The C5–S1 spin correlation in 1,3-dithiolium from density matrices under an energy cap

1,3-Dithiolium, C₃H₃S₂⁺, is the planar ring S–CH–S–CH–CH, numbered 1 to 5 in that order. The ring atoms lie on a circle in the yz plane, with z pointing from its centre to C2 and numbers increasing from +z towards +y, and outside bonds are radial. Its bonds, and their symmetric copies, are S1–C2 = 1.69, S3–C4 = 1.71, C4–C5 = 1.38 and C–H = 1.09 Å. Ĥ is the Coulomb Hamiltonian of 6 π electrons (46 more are frozen) in 5 orbitals: π₁² π₂² π₃² of Hartree–Fock (RHF) in cc-pVDZ, and the 2 virtual π combinations closest to the STO-3G space. Its rounded integrals define a finite-basis problem, not the continuum one. Energies are in mEh, with totals counted from E(RHF) = −910.114 Eh. The Fock levels are π₁ −767 (26% each on S1 and S3), π₂ −604 (45% each on S1 and S3), π₃ −581 (32% each on C4 and C5), π₄ −88 (52% on C2) and π₅ 37 (45% each on C4 and C5). Percentages are uncertified weights of orbitals on atoms and, below, of vectors in excitations i → a of the RHF determinant (only the largest are listed).

ψ is the lowest of 28 ¹A₁ states (in C₂v), and A is the C5–S1 spin correlation, the scalar product of the π spins on the two atoms, averaged over its C₂v images. Operators are projected on these states. Atomic orbitals are the valence STO-3G functions, projected on the active orbitals and Löwdin-orthogonalized. Enclose ⟨A⟩ in ψ by semidefinite programs over the 106 elements of the one- and two-electron density matrices, given the electron number N, the spin S and an upper bound U on the energy. Bounds are rounded outwards. Widths are taken from the printed bounds; other table entries, intermediate steps and diagnostics use unrounded values.

On the ¹A₁ states, verified factorizations give A₋ = −0.75 ≤ A ≤ A₊ = 0.25. Every state has ⟨O†O⟩ ≥ 0 for O ~ aa (D), a†a† (Q) and a†a (G), and ⟨O†O + OO†⟩ ≥ 0 for aaa (T1) and a†aa (T2). For O ~ a†a that keep its spin and spatial symmetry, the eigenstate ψ also obeys 4 Brillouin equations ⟨[Ĥ, O]⟩ = 0 (B) and, being the lowest, stability, ⟨[O†, [Ĥ, O]]⟩ ≥ 0 (St). So ⟨A⟩ lies between the extremes of A over all density matrices that pass these tests and have ⟨Ĥ⟩ ≤ U; no gap is needed. With U = −44.03, from full CI, verified dual solutions give these intervals, whose widths are in units of 0.0292, the distance from RHF's −0.0828 to the uncertified true −0.1120:
conditions | largest block | seconds | energy ≥ | ⟨A⟩ | width
D and occupations ≤ 2 | 9 | 0.17 | −949 | [−2.22, 1.00] | 110
DQ | 9 | 0.19 | −82 | [−0.41, 0.01] | 14
DQG | 13 | 0.32 | −46.6 | [−0.160, −0.073] | 3.0
DQG + B | 13 | 0.30 | −46.6 | [−0.153, −0.080] | 2.5
DQG + T1 + T2 | 63 | 1.7 | −44.048 | [−0.1154, −0.1087] | 0.23
DQG + T1 + T2 + B | 63 | 1.8 | −44.048 | [−0.1148, −0.1093] | 0.19

B removes 16% of the DQG width. It cannot raise the energy bound, since the relaxed set is closed under orbital rotations. T1 and T2 take the distance from that bound to U from 2.57 to 0.018, for which a square-root law predicts a width of 0.087×√(0.018/2.57) ≈ 0.0073; it is 0.0067. Keeping occupations between 0 and 2, DQG + B gives [−0.163, −0.075] without D, [−0.23, −0.04] without Q and [−0.36, 0.00] without G.

On states of this N and S, with the squares O†O sorted by O's spin, the DQG certificates read, with rounded multipliers, A + 0.160 ⪰ 0.00902(U − Ĥ) + squares, whose mean in ψ includes 28% from singlet G, 26% from triplet G and 22% from singlet Q; and −0.073 − A ⪰ 0.00635(U − Ĥ) + squares, whose mean in ψ includes 32% from triplet G, 32% from singlet G and 19% from triplet Q. DQG's extreme one-electron density matrices (uncertified) differ most in:
element | at the minimum | in ψ | at the maximum
π₂–π₅ | 0.080 | 0.005 | −0.066
π₃–π₄ | 0.083 | 0.015 | −0.047
π₁–π₄ | 0.002 | 0.024 | 0.051
π₂ | 1.957 | 1.979 | 1.975
The minimum has |⟨[Ĥ, O]⟩| = 35 for the rotation of π₂ into π₅, and a violated doublet T2 condition, led by a†(π₃) a(π₃) a(π₄). The maximum has |⟨[Ĥ, O]⟩| = 45 for the rotation of π₂ into π₅, and a violated doublet T2 condition, led by a†(π₅) a(π₅) a(π₃).

Looser caps give these intervals, beside the extremes over genuine states under the same cap:
cap U | all ¹A₁ states (uncertified) | DQG | DQG + B | DQG + B + St
none | – | [A₋, A₊] | [−0.67, 0.24] | [−0.64, 0.23]
0 (RHF) | [−0.29, 0.03] | [−0.32, 0.04] | [−0.28, 0.03] | [−0.28, 0.03]
−43.0 (CISD) | [−0.138, −0.087] | [−0.17, −0.06] | [−0.160, −0.074] | [−0.160, −0.074]
−44.03 (full CI) | [−0.1131, −0.1109] | [−0.160, −0.073] | [−0.153, −0.080] | [−0.153, −0.080]

With no cap, B and St leave 87% of DQG's interval, and B alone 91%. The RHF value, −0.08283, is first excluded by DQG + T1 + T2, and DQG + T1 + T2 + B proves that correlation in this space lowers ⟨A⟩ by 0.0264 to 0.0320. ⟨A⟩ is negative, as DQG is the first to prove.